A two-dimensional donor in a magnetic field, with a flux line: moment bounds

In effective atomic units H = ½(p + A)² − 1/r in the continuum plane, with A_φ = 5r + 0.25/r and no spin. Enclose E, the lowest level that goes as e^(imφ) with m = −2 and vanishes at the origin.

Bounds are rounded outwards (lower ones down, upper ones up). Gaps and percentages come from the printed numbers.

The radial potential is (49/32)/r² − 1/r − 8.75 + 12.5r². Without the charge, the lowest radial function is g = r^(7/4) exp(−2.5r²), at 5. Write E = 5 − b. Then b > 0, and dropping the r² term gives b ≤ 4487/324.

The true radial function ψ is positive, so μⱼ = ∫rʲgψ dr are moments of a positive measure. Testing the equation against rʲg gives (b + 5j)μⱼ₊₁ = μⱼ + ½j(j + 7/2)μⱼ₋₁. From μ₀ = 1,
  μ₁ = 1/b
  μ₂ = (μ₁ + (9/4)μ₀)/(b + 5) = (4 + 9b)/[4b(5 + b)]
  μ₃ = (μ₂ + (11/2)μ₁)/(b + 10) = (114 + 31b)/[4b(5 + b)(10 + b)]
  μ₄ = (μ₃ + (39/4)μ₂)/(b + 15) = (2016 + 3790b + 351b²)/[16b(5 + b)(10 + b)(15 + b)]
  μ₅ = (μ₄ + 15μ₃)/(b + 20) = (104616 + 38530b + 2211b²)/[16b(5 + b)(10 + b)(15 + b)(20 + b)]
  μ₆ = (μ₅ + (85/4)μ₄)/(b + 25) = (3845664 + 6768480b + 927694b² + 29835b³)/[64b(5 + b)(10 + b)(15 + b)(20 + b)(25 + b)]

So every Hankel determinant of the moments is positive. Each is cleared of positive factors here, and solved within the interval left so far.
  μ₀μ₂ − μ₁²: −20 + 9b² > 0, so b ≥ 1.4907.
  μ₁μ₃ − μ₂²: 2120 + 340b − 758b² − 81b³ > 0, so b ≤ 1.7367.
  3×3, from μ₀ to μ₄: 312000 − 532000b − 550400b² + 143400b³ + 162840b⁴ + 26698b⁵ + 1215b⁶ > 0, so b ≥ 1.5972.
  3×3, from μ₁ to μ₅: 4025808000 + 2629680000b − 857418400b² − 906362000b³ − 271370520b⁴ − 37020468b⁵ − 2315096b⁶ − 53217b⁷ > 0, so b ≤ 1.6092.

To illustrate, take b a little off the final result. At b = 1.59, μ₁ to μ₄ are 0.628931, 0.436864, 0.336150 and 0.277008, and the matrix from μ₀ has pivots 1.00, 0.0413 and −0.0051. At b = 1.62, μ₁ to μ₅ are 0.617284, 0.433124, 0.329448, 0.273912 and 0.241241, and the matrix from μ₁ has pivots 0.617, 0.0255 and −0.0061. So both are excluded.

Exact root isolation continues this, with abs(b) taken at the last upper bound:
last moment | degree in b | b ≥ | b ≤ | gap/abs(b) | seconds
μ₂ | 2 | 1 | 14 | 8.1 | <0.001
μ₃ | 3 | 1.49 | 1.74 | 0.16 | 0.001
μ₄ | 6 | 1.59 | 1.74 | 0.094 | 0.002
μ₅ | 7 | 1.597 | 1.610 | 0.0081 | 0.003
μ₆ | 12 | 1.6034 | 1.6092 | 0.0036 | 0.006
μ₇ | 14 | 1.60347 | 1.60417 | 4.4e-4 | 0.009
μ₈ | 20 | 1.60386 | 1.60417 | 1.9e-4 | 0.01
μ₉ | 22 | 1.603860 | 1.603904 | 2.7e-5 | 0.01
μ₁₀ | 30 | 1.603885 | 1.603904 | 1.2e-5 | 0.04
μ₁₁ | 33 | 1.6038859 | 1.6038889 | 1.9e-6 | 0.04
μ₁₂ | 42 | 1.6038877 | 1.6038889 | 7.5e-7 | 0.1
So 3.3961111 ≤ E ≤ 3.3961123. First-order theory gives b ≈ √5·Γ(9/4)/Γ(11/4) ≈ 1.5752, which understates the binding by 1.8%.